(A + E)⊗e pseudo-Jahn–Teller model with anharmonicity: lowest level of a sector

A level |s⟩ (σz = −1) and two degenerate levels |i⟩ (σz = +1) are mixed by two degenerate vibrations aᵢ. Their number of quanta, N = Σaᵢ†aᵢ, has no cut-off, and in units of one quantum
H = N + 0.1σz + 0.5N(N − 1) + 0.4Σᵢ(|s⟩⟨i| + |i⟩⟨s|)(aᵢ + aᵢ†).
Enclose the lowest energy E among the states that H connects to |s⟩ with no quanta.

Bounds are rounded outwards (lower ones down, upper ones up). Gaps, misses and percentage errors come from the printed numbers.

Rotations and reflections leave one state for each N: (Σaᵢ†²)ʲ on the starting state for N = 2j, and Σaᵢ†|i⟩⟨s| on that for N = 2j+1. Raising an |s⟩ state gives Σaᵢaᵢ† = N + 2 as the squared norm, and lowering it gives N. In this chain d(n) = ⟨n|H|n⟩ and β(n) = ⟨n−1|H|n⟩², counting sites from 0.
d(2j) = 2j − 0.1 + 0.5(2j)(2j−1) = 2j² + j − 0.1, β(2j) = 0.16(2j).
d(2j+1) = (2j+1) + 0.1 + 0.5(2j+1)(2j) = 2j² + 3j + 1.1, β(2j+1) = 0.16(2j+2).
Thus d = −0.1, 1.1, 2.9, 6.1, 9.9, 15.1, 20.9, 28.1, … and β = 0, 0.32, 0.32, 0.64, 0.64, 0.96, 0.96, 1.28, ….

For any weight q > 0, a link can lower the energy by at most qψ(n)² + (β/q)ψ(n−1)², by a completed square. So H ≥ diag R, with R(n) = d(n) − q(n) − β(n+1)/q(n+1) and q(0) = 0. The weights q(2j) = 2j and q(2j+1) = 0.64(2j+2) give
R(2j) = 2j² + j − 0.1 − 2j − 0.25 = 2j² − j − 0.35,
R(2j+1) = 2j² + 3j + 1.1 − 0.64(2j+2) − 0.16 = 2j² + 1.72j − 0.34.
So R = −0.35, −0.34, 0.65, 3.38, 5.65, … and E ≥ R(0) = −0.35.

Now keep sites 0 to 3 exact. For the tail, q(2j) = 1.25(2j) and q(2j+1) = 1.25(2j+2) give
R(2j) = 2j² + j − 0.1 − 1.25(2j) − 0.128 = 2j² − 1.5j − 0.228,
R(2j+1) = 2j² + 3j + 1.1 − 1.25(2j+2) − 0.128 = 2j² + 0.5j − 1.528.
Beyond site 3, R(n) ≥ R(4) = 4.772 ≥ x = −0.3394, so there the pivots of H − x, eliminated inwards by p(n) = d(n) − x − β(n+1)/p(n+1), are at least q(n). From q(4) = 5, rounding down:
p(3): 6.4394 − 0.64/5 → 6.3114
p(2): 3.2394 − 0.64/6.3114 → 3.1379
p(1): 1.4394 − 0.32/3.1379 → 1.3374
p(0): 0.2394 − 0.32/1.3374 → 0.0001
All are positive, so E ≥ −0.3394. The state ψ = (100, −42, 8, −1) has Σψ² = 11829 and Σdψ² = −1000 + 1940.4 + 185.6 + 6.1 = 1132.1, and the links subtract 2(4200√0.32 + 336√0.32 + 8√0.64) ≥ 5144.6, so ⟨H⟩ ≤ (1132.1 − 5144.6)/11829 ≤ −0.3392.

The coupling lowers the level by S = d(0) − E ≈ 0.239. Each row is a separate certificate, whose pivots keep more digits than the worked ones.
last site kept | lower (pivots) | upper (chain cut there) | gap/S | time
1 | −0.344 | −0.324 | 0.084 | 3 ms
2 | −0.33942 | −0.33880 | 0.0026 | 3 ms
3 | −0.3392869 | −0.3392769 | 4.2e-5 | 3 ms
4 | −0.339281783 | −0.339281721 | 2.6e-7 | 3 ms

The bound −0.35 misses by 4.5% of S, of which 63% is ⟨R⟩ − R(0) and 37% the dropped squares. Uncertified, ⟨N⟩ ≈ 0.161 and ⟨σz⟩ ≈ −0.698.

Second-order perturbation theory about site 0 gives −0.1 − 0.32/1.2 ≈ −0.3667, which is too low by 11% of S. Fourth order adds (0.32/1.2²)(0.32/1.2 − 0.32/3) ≈ 0.0356, and the sum, −0.3311, is too high by 3.4% of S.

With the couplings scaled by λ, new round weights, and the miss and S taken from each row's upper bound:
λ | bound from the least R | E | its miss/S
0.25 | −0.12000 | [−0.11654, −0.11653] | 21%
0.5 | −0.1800 | [−0.1647, −0.1646] | 24%
1.5 | −0.6400 | [−0.5899, −0.5898] | 10%
2 | −1.012 | [−0.892, −0.891] | 15%
3 | −1.700 | [−1.600, −1.599] | 6.7%